A ladder of bounds on the lowest ¹Σ⁺, ³Σ⁺ and ³Π levels of BeH₂⁴⁺ (line with spacings R and 2R, R = 1.25 bohr)

Two electrons move in the continuum around fixed nuclei: Be, H(1) and H(2) lie on a line in that order, with spacings R and 2R, where R = 1.25. In atomic units Ĥ = h₁ + h₂ + 1/r₁₂, with h = −∇²/2 − 4/r_Be − 1/r_H(1) − 1/r_H(2). Energies omit the nuclear repulsion, 4/1.25 + 1/2.5 + 4/3.75 ≈ 4.667. The point group is C∞v, of whose rotations about the z axis only multiples of 45° are used to sort the states. In each of the sectors ¹Σ⁺ (totally symmetric), ³Σ⁺ and ³Π (transforming like x), the levels are E₀ ≤ E₁ ≤ …, with each multiplet counted once. Enclose E₀.

Bounds are rounded outwards (lower ones and ρ down, upper ones up). Percentage gaps come from the printed numbers.

The simplest bound unites the centres. With the hydrogen-like g_A = −∇²/2 − 6/r_A, h = (2/3)g_Be + (1/6)g_H(1) + (1/6)g_H(2), so dropping the repulsion and filling each g's shells gives at least −36 for singlets (1s²) and −22.5 for triplets (1s 2s). The states of h below −0.799 are counted by the eigenvalues above 1 of its Birman–Schwinger kernel. Expanding that in 1950 Sturmians, with a bound on the rest, shows that eigenvalue number 33 is at most 0.984, so there are only 32: 12×σ + 6×π + 3×δ + φ. Gaussian orbitals |i⟩ approximate those, and 3×π + 7×σ + δ more allow for correlation. Bounds on their residuals prove h ≥ Σ eᵢ|i⟩⟨i| − 0.799(1 − P), where P projects on all 47. These are the main ones used below, with their radius about the centre of charge, their mean inverse distance from each kind of centre (which shows where they sit) and their e:

orbital | √⟨r²⟩ | ⟨1/r_Be⟩ | ⟨1/r_H(1)⟩ | ⟨1/r_H(2)⟩ | e
1σ | 0.928 | 4.00 | 0.81 | 0.27 | −9.074
2σ | 0.992 | 1.03 | 1.51 | 0.36 | −3.612
1π | 1.44 | 1.05 | 0.70 | 0.27 | −2.935
3σ | 1.94 | 1.05 | 0.51 | 0.23 | −2.716
4σ | 2.4 | 0.49 | 0.62 | 0.82 | −2.111
2π | 2.2 | 0.55 | 0.59 | 0.36 | −1.743
5σ | 2.4 | 0.55 | 0.71 | 0.36 | −1.733
3π | 3.0 | 0.50 | 0.41 | 0.22 | −1.467
4π | 3.4 | 0.35 | 0.37 | 0.43 | −1.169

¹Σ⁺ has 19·20/2 (σ⊗σ) + 9·10/2 (π⊗π) + 4·5/2 (δ⊗δ) + 1·2/2 (φ⊗φ) = 246 configurations. ³Σ⁺ has 19·18/2 (σ⊗σ) + 9·8/2 (π⊗π) + 4·3/2 (δ⊗δ) = 213 configurations. ³Π has 19·9 (σ⊗π) + 9·4 (π⊗δ) + 4·1 (δ⊗φ) = 211 configurations. Without repulsion a configuration has its bare energy, the sum of its e. A state with an electron outside P is only known to lie above −9.074 − 0.799 = −9.873, a ceiling on every bound from these orbitals. Bazley's projection restores part of the repulsion: by Cauchy–Schwarz, 1/r₁₂ is at least the operator that is (Q r₁₂ Q)⁻¹ on a set Q of configurations and 0 elsewhere, so that replacement lowers every level.

Alone in Q, a configuration is lifted by 1/⟨r₁₂⟩, which is less than its true ⟨1/r₁₂⟩, while the others stay at their bare energies. The lowest few are:

sector | configuration | bare | ⟨r₁₂⟩ | bare + 1/⟨r₁₂⟩ | ⟨1/r₁₂⟩
¹Σ⁺ | (1σ)² | −9.074 − 9.074 = −18.148 | 0.5478 | −16.32 | 2.50
¹Σ⁺ | 1σ 2σ | −9.074 − 3.612 = −12.686 | 1.285 | −11.91 | 1.04
¹Σ⁺ | 1σ 3σ | −9.074 − 2.716 = −11.790 | 1.389 | −11.07 | 1.01
¹Σ⁺ | 1σ 4σ | −9.074 − 2.111 = −11.185 | 2.832 | −10.83 | 0.488
³Σ⁺ | 1σ 2σ | −9.074 − 3.612 = −12.686 | 1.344 | −11.94 | 0.874
³Σ⁺ | 1σ 3σ | −9.074 − 2.716 = −11.790 | 1.428 | −11.09 | 0.836
³Σ⁺ | 1σ 4σ | −9.074 − 2.111 = −11.185 | 2.843 | −10.83 | 0.447
³Σ⁺ | 1σ 5σ | −9.074 − 1.733 = −10.807 | 2.292 | −10.37 | 0.544
³Π | 1σ 1π | −9.074 − 2.935 = −12.009 | 1.281 | −11.23 | 0.940
³Π | 1σ 2π | −9.074 − 1.743 = −10.817 | 2.307 | −10.38 | 0.529
³Π | 1σ 3π | −9.074 − 1.467 = −10.541 | 2.655 | −10.16 | 0.476
³Π | 1σ 4π | −9.074 − 1.169 = −10.243 | 3.622 | −9.97 | 0.347

With Q made of all configurations of the lowest orbitals (80 s in all), each sector's first two levels are bounded as follows:

orbitals | size of Q in ¹Σ⁺ | E₀ ≥ | E₁ ≥ | size of Q in ³Σ⁺ | E₀ ≥ | E₁ ≥ | size of Q in ³Π | E₀ ≥ | E₁ ≥
1 | 1 | −16.323 | −12.686 | 0 | −12.686 | −11.790 | 0 | −12.009 | −10.817
2 | 3 | −16.299 | −11.889 | 1 | −11.942 | −11.790 | 0 | −12.009 | −10.817
4 | 4 | −16.294 | −11.887 | 1 | −11.942 | −11.790 | 2 | −11.227 | −10.817
5 | 7 | −16.261 | −11.885 | 3 | −11.938 | −11.185 | 3 | −11.223 | −10.817
8 | 13 | −16.255 | −11.867 | 7 | −11.924 | −11.082 | 8 | −11.215 | −10.541
12 | 25 | −16.248 | −11.848 | 16 | −11.911 | −11.079 | 14 | −11.214 | −10.541
18 | 47 | −16.237 | −11.845 | 34 | −11.908 | −11.060 | 36 | −11.196 | −10.362
32 | 106 | −16.230 | −11.839 | 84 | −11.904 | −11.054 | 93 | −11.190 | −10.357
40 | 152 | −16.189 | −11.810 | 125 | −11.886 | −11.038 | 148 | −11.167 | −10.345
47 | 246 | −15.953 | −11.765 | 213 | −11.864 | −11.009 | 211 | −11.143 | −10.339

For a normalized ψ of K symmetrized correlated Gaussians, λ = ⟨Ĥ⟩ is an upper bound and r = (Ĥ − λ)ψ is the residual. If λ < ρ ≤ E₁, then (Ĥ − E₀)(Ĥ − ρ) ≥ 0, which gives Temple's E₀ ≥ λ − ‖r‖²/(ρ − λ). Even with half its kinetic energy, h is certified to stay above −18.5. So with T the electrons' kinetic energy and any s > 0, Ĥ + c ≥ (T + s)/2 for c = 37 + s/2. Dividing the product by Ĥ + c discounts the residual's short wavelengths, and gives the weighted bound E₀ ≥ λ − μ(ρ + c)/(ρ − λ) for a certified μ ≥ 2⟨r|(T + s)⁻¹|r⟩. Both norms are rounded up far enough to cover the rounding of λ.

¹Σ⁺ has ρ = −11.765, s = 10 and c = 42:

K | λ | ‖r‖² | μ | Temple's bound | weighted bound | seconds
2 | −15.462 | 119 | 0.712 | −47.7 | −21.285 | 0.06
4 | −15.711 | 83.1 | 0.202 | −36.8 | −17.259 | 0.1
8 | −15.791 | 39.5 | 0.0274 | −25.61 | −15.997 | 0.2
16 | −15.8024 | 18.8 | 0.00427 | −20.46 | −15.8344 | 0.6
32 | −15.80404 | 6.93 | 0.000386 | −17.52 | −15.80693 | 1.2
64 | −15.804189 | 2.14 | 2.33×10⁻⁵ | −16.334 | −15.804364 | 3.2
128 | −15.8041977 | 1.22 | 1.67×10⁻⁶ | −16.107 | −15.8042103 | 9.8

In the last row ρ − λ = 4.0391977, so the weighted bound subtracts 1.67×10⁻⁶·30.235/4.0391977 ≤ 0.0000126.

³Σ⁺ has ρ = −11.009, s = 10 and c = 42:

K | λ | ‖r‖² | μ | Temple's bound | weighted bound | seconds
4 | −11.703 | 54.3 | 0.190 | −90.0 | −20.188 | 0.1
8 | −11.806 | 39.2 | 0.0797 | −61.0 | −14.906 | 0.2
16 | −11.845 | 16.3 | 0.0166 | −31.4 | −12.461 | 0.6
32 | −11.853 | 10.3 | 0.00315 | −24.1 | −11.969 | 1.8
64 | −11.8553 | 3.92 | 0.000307 | −16.49 | −11.8666 | 4.5
128 | −11.85544 | 1.62 | 2.85×10⁻⁵ | −13.77 | −11.85649 | 12
256 | −11.855451 | 0.873 | 3.91×10⁻⁶ | −12.89 | −11.855595 | 40

In the last row ρ − λ = 0.846451, so the weighted bound subtracts 3.91×10⁻⁶·30.991/0.846451 ≤ 0.000144.

³Π has ρ = −10.339, s = 10 and c = 42 (its Gaussians also reach ³Φ, which Bazley's bound puts above −9.873):

K | λ | ‖r‖² | μ | Temple's bound | weighted bound | seconds
4 | −11.042 | 51.9 | 0.154 | −84.9 | −17.978 | 0.3
8 | −11.114 | 29.0 | 0.0290 | −48.6 | −12.299 | 0.6
16 | −11.129 | 14.3 | 0.00632 | −29.3 | −11.383 | 1.3
32 | −11.1320 | 6.52 | 0.000771 | −19.36 | −11.1628 | 3.2
64 | −11.1322 | 2.76 | 0.000443 | −14.62 | −11.1499 | 5.2
128 | −11.13237 | 2.69 | 0.000245 | −14.53 | −11.14215 | 12
256 | −11.13245 | 2.39 | 6.25×10⁻⁵ | −14.15 | −11.13495 | 37

In the last row ρ − λ = 0.79345, so the weighted bound subtracts 6.25×10⁻⁵·31.661/0.79345 ≤ 0.00250.

Here are the lower bounds together. In brackets is each one's gap to the best upper bound, relative to the ionization energy (the ion's ground energy, from a separate trial function, less this level's upper bound: −9.072 + 15.804 = 6.732 for ¹Σ⁺, −9.072 + 11.855 = 2.783 for ³Σ⁺, −9.072 + 11.132 = 2.060 for ³Π).

method | ¹Σ⁺ | ³Σ⁺ | ³Π
united centres | −36 (300%) | −22.5 (382%) | −22.5 (552%)
bare | −18.148 (35%) | −12.686 (30%) | −12.009 (43%)
Bazley, one configuration | −16.323 (7.7%) | −11.942 (3.1%) | −11.229 (4.7%)
Bazley, 47 orbitals | −15.953 (2.2%) | −11.864 (0.31%) | −11.143 (0.51%)
Temple | −16.107 (4.5%) | −12.89 (37%) | −14.15 (146%)
weighted | −15.8042103 (0.00019%) | −11.855595 (0.0052%) | −11.13495 (0.12%)
E₀ ∈ | [−15.8042103, −15.8041977] | [−11.855595, −11.855451] | [−11.13495, −11.13245]

³Σ⁺ − ¹Σ⁺ is in [3.9486027, 3.9487593], and the first row whose bound on ³Σ⁺ proves that order is "bare". ³Π − ¹Σ⁺ is in [4.6692477, 4.6717603], and the first row whose bound on ³Π proves that order is "bare". Adding at least 4.666 for the centres puts ¹Σ⁺ above −11.139, at least 2.458 above separated ground-state Be²⁺ + H⁺ + H⁺ (at most −(4 − 5/16)² ≤ −13.597, by a screened 1s² trial function). Adding at least 4.666 for the centres puts ³Σ⁺ above −7.190, at least 1.310 above separated ground-state Be³⁺ + H + H⁺ (−8 − 1/2 = −8.5). The lowest triplet is ³Σ⁺, as the same methods give ³Π ≥ −11.13495, ³Δ ≥ −10.177 and at least −9.873 in every other sector. The last trial functions have these means, which are not bounds (Σ runs over the electrons, and equivalent centres are averaged):

state | kinetic energy | r₁₂ | 1/r₁₂ | Σ1/r_Be | Σ1/r_H(1) | Σ1/r_H(2)
¹Σ⁺ | 13.615 | 0.621 | 2.184 | 7.359 | 1.631 | 0.536
³Σ⁺ | 9.843 | 1.50 | 0.781 | 4.888 | 2.281 | 0.647
³Π | 9.441 | 1.50 | 0.804 | 4.838 | 1.480 | 0.545